A two-dimensional donor with Rashba coupling, in a Zeeman field

In effective atomic units, H = ½p² + (σ_xp_y − σ_yp_x) − 0.25σ_z − 1/r, with Pauli matrices σ. Enclose E, the second level with J_z = L_z + σ_z/2 = 1/2, in the 2D continuum.

Bounds are rounded outwards (lower ones down, upper ones up), and each ε up to which W ≥ 0 is proved is rounded down. Gaps and percentages come from the printed numbers.

Without the attraction, H₀ has the lowest band ½p² − √(p_y² + p_x² + 0.25²). At its minimum the spin makes an angle with the field whose cosine is 0.25, and the energy is E₀ = −1²/2 − 0.25²/2 = −0.53125.

Giving 0.2p² to the attraction puts its second level in this sector, n = 3/2, at −(2/9)/0.4. Then the band of H₀ − 0.2p² starts at −1²/1.2 − 0.6·0.25²/2 = −409/480. Together, E ≥ −1.4077.

To prove E ≥ ε, show that H − ε has at most one negative eigenvalue. For a share t of the kinetic energy, write H − ε = [t(p² + λ²)/2 − 1/r] + W. The bracket is diagonal in the Sturmians, which are Coulomb functions with the common exponent λ and ⟨1/r⟩ = 1. Its entries are tλn − 1, with n = radial nodes + |m| + ½, so only the first few are negative. If W ≥ 0, then W ≥ WP(PWP)⁻¹PW for any projector P (Aronszajn), and with P on a few Sturmians that leaves a finite matrix.

Now P takes all Sturmians with n ≤ N. The upper bound is Rayleigh–Ritz's in the same shells, with its own λ, and both are checked in interval arithmetic.
N | functions | λ | t | lower | upper | gap/binding | seconds, given λ
3/2 | 3 | 1.2 | 0.41 | −1.17 | −0.47 | 1.8 | 0.009
5/2 | 5 | 1.4 | 0.29 | −1.011 | −0.80 | 0.56 | 0.009
9/2 | 9 | 1.4 | 0.24 | −0.924 | −0.900 | 0.063 | 0.009
13/2 | 13 | 1.4 | 0.237 | −0.91203 | −0.91024 | 0.0047 | 0.01
19/2 | 19 | 1.4 | 0.236 | −0.911190 | −0.911158 | 8.4e-5 | 0.01
27/2 | 27 | 1.4 | 0.236 | −0.91117657 | −0.91117646 | 2.9e-7 | 0.01
The binding energy obeys 0.37992646 ≤ E₀ − E ≤ 0.37992657, and relative gaps use its lower end. The earlier lower bound falls short of the best upper one by 131% (shared kinetic energy).

At N = 19/2 and λ = 1.4, a small t leaves more Sturmians with tλn < 1, and a large t makes W ≥ 0 fail sooner:
t | 1/(tλ) | W ≥ 0 is proved up to ε = | lower
0.02 | 35.7 | −0.5605 | none found
0.06 | 11.9 | −0.6201 | none found
0.1 | 7.14 | −0.6817 | −0.91142
0.236 | 3.03 | −0.9097 | −0.911190
0.47 | 1.52 | −1.4206 | −1.421

The best Ritz function's moments (uncertified) are ⟨1/r⟩ ≈ 0.641, ⟨r⟩ ≈ 2.10, ⟨σ_xp_y − σ_yp_x⟩ ≈ −0.980 and ⟨σ_z⟩ ≈ 0.404. The weights of abs(m) = 0 and 1 are 0.7022 and 0.2978.

Other levels, bounded the same way:
sector | level | lower | upper | level − E ≥ | ≤
J_z = −1/2 | 1 | −2.73945 | −2.73942 | −1.82828 | −1.82824
J_z = 3/2 | 1 | −1.13654 | −1.13653 | −0.22537 | −0.22535
J_z = −3/2 | 1 | −1.07386 | −1.07384 | −0.16269 | −0.16266
J_z = 1/2 | 1 | −3.04455 | −3.04454 | −2.13338 | −2.13336

Varying a factor on the coupling:
factor | E₀ | binding at least | at most
0.3 | −0.25 | 0.25542 | 0.25543
0.7 | −0.3088 | 0.36183 | 0.36184
1 | −0.53125 | 0.37992 | 0.37993
1.4 | −0.9959 | 0.39656 | 0.39657